An electron around a charged core in a spherical shell: local-energy bounds

In effective atomic units, H = −½∇² − 1/r⁴ − 2/r acts in the 3D continuum region 1 < r < 2, with ψ = 0 on both walls. The core's polarizability is 2. Bound E, the lowest level with ℓ = 1, from both sides. Levels are counted within that sector.

Bounds, including intermediate ones, are rounded outwards (lower ones down, upper ones up). Gaps and shortfalls come from the printed numbers.

Since −1/r⁴ − 2/r ≥ −3, and the lowest level without it is at least 5.398, E ≥ 2.398. The term −1/r⁴ is at least −1. Removing the walls at r = 1 and 2 lowers every level, to the Coulomb level n = 1 + 1 = 2, so E ≥ −2²/(2·2²) − 1 = −1.500. A share 0.3 of the kinetic energy holds −2/r above its level n = 2, −0.5/0.3. The other 0.7 sees the empty cavity, whose lowest level exceeds 5.398, so E ≥ 0.7·5.398 − 0.5/0.3 − 1 ≥ 1.111.

Put r = 1 + x and write the radial function as f(x)/r. On 0 < x < 1,
  Hf = [−(1 + 4x + 6x² + 4x³ + x⁴)f″ − (4 + 8x + 10x² + 4x³)f]/(2 + 8x + 12x² + 8x³ + 2x⁴).
The boundary conditions are f(0) = 0 and f(1) = 0. If f > 0 inside, E lies between the extremes of the local energy e = Hf/f (Barta). For e to stay finite, f needs f″(0) = 0 and f″(1) = 0.

Degree 4 allows:
  f = x(1 − x)(1 + x − x²) = x − 2x³ + x⁴,
  f′ = 1 − 6x² + 4x³,
  f″ = −12x + 12x²,
  (2 + 8x + 12x² + 8x³ + 2x⁴)·Hf = 8x + 28x² + 22x³ − 16x⁴ − 24x⁵ − 14x⁶ − 4x⁷,
  e = (4 + 18x + 29x² + 21x³ + 9x⁴ + 2x⁵)/(1 + 5x + 9x² + 6x³ − x⁴ − 3x⁵ − x⁶).
Expand both polynomials in x^j(1 − x)^(6 − j):
j | numerator | denominator | ratio
0 | 4 | 1 | 4.00
1 | 42 | 11 | 3.82
2 | 179 | 49 | 3.65
3 | 397 | 112 | 3.54
4 | 486 | 136 | 3.57
5 | 313 | 80 | 3.91
6 | 83 | 16 | 5.19
The denominators are positive, so f has no other zero and e is a weighted mean of the ratios. Rows 3 and 6 prove 3.54 ≤ E ≤ 5.19.

Degree 6 does better:
  f = x(1 − x)(21 + 21x − 20x² − 7x³ + 5x⁴) = 21x − 41x³ + 13x⁴ + 12x⁵ − 5x⁶,
  f′ = 21 − 123x² + 52x³ + 60x⁴ − 30x⁵,
  f″ = −246x + 156x² + 240x³ − 150x⁴,
  (2 + 8x + 12x² + 8x³ + 2x⁴)·Hf = 162x + 660x² + 566x³ − 570x⁴ − 960x⁵ − 258x⁶ + 228x⁷ + 152x⁸ + 20x⁹,
  e = (81 + 411x + 694x² + 409x³ − 71x⁴ − 200x⁵ − 86x⁶ − 10x⁷)/(21 + 105x + 190x² + 123x³ − 38x⁴ − 81x⁵ − 18x⁶ + 13x⁷ + 5x⁸).
Expand both polynomials in x^j(1 − x)^(8 − j):
j | numerator | denominator | ratio
0 | 81 | 21 | 3.857
1 | 1059 | 273 | 3.879
2 | 5839 | 1513 | 3.859
3 | 17740 | 4644 | 3.820
4 | 32439 | 8572 | 3.784
5 | 36407 | 9648 | 3.774
6 | 24287 | 6384 | 3.804
7 | 8668 | 2240 | 3.870
8 | 1228 | 320 | 3.838
Rows 5 and 1, rounded outwards, prove 3.773 ≤ E ≤ 3.880. Subdivision sharpens that to 3.800 ≤ E ≤ 3.865, with e least near x = 0.50.

The next level in the sector is Δ ≈ 14.8 higher. Polynomials fitted to flatten e about a numerical solution's energy, checked exactly, give:
degree | lower | upper | gap/Δ | seconds
6 | 3.798 | 3.831 | 0.0022 | 0.01
8 | 3.8127 | 3.8160 | 2.2e-4 | 0.01
10 | 3.814311 | 3.814384 | 4.9e-6 | 0.02
12 | 3.81434742 | 3.81434827 | 5.7e-8 | 0.03

At E ≈ 3.814 the eigenfunction's series begins x − 1.94x³ + 0.667x⁴ + 0.227x⁵, and f/21 begins x − 1.95x³ + 0.619x⁴ + 0.571x⁵. The printed f of degree 6 has ⟨r⟩ ≈ 1.496, against 1.496 for the eigenfunction (both uncertified). Its bounds are 0.0044 Δ apart, while its mean energy is only 4.0e-7 Δ above E (from unrounded values). The comparison bounds fall short of the best upper bound by 0.096 Δ (potential's minimum), 0.36 Δ (free atom) and 0.18 Δ (shared kinetic energy).

Local-energy bounds on the same level with ∂ψ/∂r = −σψ at r = 2:
σ | lower | upper
0 | −0.282 | −0.281
0.5 | 0.258 | 0.259
5 | 2.364 | 2.365
∞ (ψ = 0) | 3.814 | 3.815
The level crosses zero between σ = 0 and 0.5.